Limits on short-range order in an alloy on the simple cubic lattice

The infinite simple cubic lattice consists of the integer points (x, y, z), with metric R² = x² + y² + z². A fraction θ of the sites hold solute atoms (n = 1), and the rest host atoms (n = 0). Each symmetry class of pairs has a mean P = ⟨nᵢnⱼ⟩ and a Warren–Cowley parameter α = (P − θ²)/(θ − θ²).

class | R² | example | pairs per site
1 | 1 | (0,0,0) to (1,0,0) | 3
2 | 2 | (0,0,0) to (1,1,0) | 6

Bound α₂ from both sides, over all arrangements with (θ, α₁) = (1/2, 0.7), (1/2, −1), (1/2, −0.2), (1/3, −0.5), (1/3, 0.05) or (2/5, 0.4).

An inequality that holds in every state of a small cluster can be averaged over all the cluster's symmetry images. That makes it a linear constraint on the moments (θ, P₁, P₂) in any configuration, periodic or not. Below, a, b, c, … are the values on a cluster's sites, in order, and brackets give the classes of their pairs. Coexisting domains of periodic structures attain any weighted mean of their moments.

For (1/2, 0.7), P = (1 + α)/4.
Trivially P₁ ≥ 0, so α₁ ≥ −1. Let I be solute atoms only where x + y + z ≡ 0 mod 2 (2-site cell, rock-salt order), with moments (1/2, 0, 1/2). Pure I attains it.
On the pair a (0,0,0), b (1,0,0) [in class 1], L₁ = ⟨b(1−a)⟩ = θ − P₁ ≥ 0.
P₁ = θ − L₁ ≤ 1/2, so α₁ ≤ 1. Let II be the pure host, with moments (0, 0, 0). Let III be the pure solute, with moments (1, 1, 1). The mixture (1/2) II + (1/2) III attains it.

Now fix α₁ = 0.7, so that P₁ = 17/40.
On the right triangle a (0,0,0), b (1,0,0), c (0,1,0) [ab, ac in class 1; bc in 2], the integer N = b+c−a has ⟨N⟩ = θ and ⟨N²⟩ = 3θ − 4P₁ + 2P₂, so N(N−1) ≥ 0 gives L₂ = θ − 2P₁ + P₂ ≥ 0.
P₂ = 2P₁ + L₂ − θ ≥ 7/20, so α₂ ≥ 2/5. Let IV be solute atoms only where z ≡ 0 mod 2 (2-site cell, space group P4/mmm), with moments (1/2, 1/3, 1/6). The mixture (11/40) II + (9/20) IV + (11/40) III attains it.
On (0,0,0), (1,1,0) [in class 2], L₃ = ⟨a(1−b)⟩ = θ − P₂ ≥ 0.
P₂ = θ − L₃ ≤ 1/2, so α₂ ≤ 1. The mixture (17/40) II + (3/20) I + (17/40) III attains it. These bounds on α₂ span 30% of a lone pair's range, −1 to 1. They rule out α₂ = 0.

For (1/2, −1), P = (1 + α)/4, so P₁ = 0.
On the sites of L₂, (a+b+c−1)(a+b+c−2) ≥ 0 gives L₄ = 1 − 3θ + 2P₁ + P₂ ≥ 0.
P₂ = 3θ + L₄ − 1 − 2P₁ ≥ 1/2, so α₂ ≥ 1. Pure I attains it.
P₂ = θ − L₃ ≤ 1/2, so α₂ ≤ 1. Pure I attains it. That forces α₂ = 1.

For (1/2, −0.2), P = (1 + α)/4, so P₁ = 1/5.
On (1,0,0), (0,1,0), (0,0,1) [all pairs in class 2], (a+b+c−1)(a+b+c−2) ≥ 0 gives L₅ = 1 − 3θ + 3P₂ ≥ 0.
P₂ = (3θ + L₅ − 1)/3 ≥ 1/6, so α₂ ≥ −1/3. Let V be solute atoms only where y + z ≡ 0 mod 2 (2-site cell, space group P4/mmm), with moments (1/2, 1/6, 1/6). The mixture (4/5) V + (1/5) IV attains it.
P₂ = θ − L₃ ≤ 1/2, so α₂ ≤ 1. The mixture (1/5) II + (3/5) I + (1/5) III attains it. These bounds on α₂ span 67% of a lone pair's range, −1 to 1.

For (1/3, −0.5), P = (1 + 2α)/9, so P₁ = 0.
On the square a (0,0,0), b (1,0,0), c (0,1,0), d (1,1,0) [ab, ac, bd, cd in 1; ad, bc in 2], N = a+b+c+d has ⟨N⟩ = 4θ and ⟨N²⟩ = 4θ + 8P₁ + 4P₂, so (N−1)(N−2) ≥ 0 gives L₆ = 1 − 4θ + 4P₁ + 2P₂ ≥ 0.
P₂ = (4θ + L₆ − 1 − 4P₁)/2 ≥ 1/6, so α₂ ≥ 1/4. Let VI be solute atoms only at (0,0,0), with periods (1,1,1), (1,−1,1), (−1,1,1) (4-site cell, space group Im-3m), with moments (1/4, 0, 0). The mixture (2/3) VI + (1/3) I attains it.
P₂ = θ − L₃ ≤ 1/3, so α₂ ≤ 1. The mixture (1/3) II + (2/3) I attains it. These bounds on α₂ span 50% of a lone pair's range, −1/2 to 1. They rule out α₂ = 0.

For (1/3, 0.05), P = (1 + 2α)/9, so P₁ = 11/90.
On the regular tetrahedron a (0,0,0), b (1,1,0), c (1,0,1), d (0,1,1) [all pairs in class 2], N = a+b+c+d has ⟨N⟩ = 4θ and ⟨N²⟩ = 4θ + 12P₂, so (N−1)(N−2) ≥ 0 gives L₇ = 1 − 4θ + 6P₂ ≥ 0.
P₂ = (4θ + L₇ − 1)/6 ≥ 1/18, so α₂ ≥ −1/4. Let VII be solute atoms only at (0,0,0), with periods (1,0,0), (0,2,0), (0,0,2) (4-site cell, space group P4/mmm), with moments (1/4, 1/12, 0). The mixture (8/15) VI + (2/15) VII + (1/3) IV attains it.
P₂ = θ − L₃ ≤ 1/3, so α₂ ≤ 1. The mixture (41/90) II + (19/45) I + (11/90) III attains it. These bounds on α₂ span 83% of a lone pair's range, −1/2 to 1.

For (2/5, 0.4), P = (4 + 6α)/25, so P₁ = 32/125.
On the tetrahedron a (0,0,0), b (1,0,0), c (0,1,0), d (0,0,1) [ab, ac, ad in 1; bc, bd, cd in 2], N = b+c+d−a has ⟨N⟩ = 2θ and ⟨N²⟩ = 4θ − 6P₁ + 6P₂, so N(N−1) ≥ 0 gives L₈ = θ − 3P₁ + 3P₂ ≥ 0.
P₂ = (3P₁ + L₈ − θ)/3 ≥ 46/375, so α₂ ≥ −7/45. The mixture (17/125) II + (16/125) VII + (92/125) IV attains it.
P₂ = θ − L₃ ≤ 2/5, so α₂ ≤ 1. The mixture (57/125) II + (36/125) I + (32/125) III attains it. These bounds on α₂ span 69% of a lone pair's range, −2/3 to 1.

The searches whose results were kept took 0.01 s, with candidate clusters and inequalities already listed.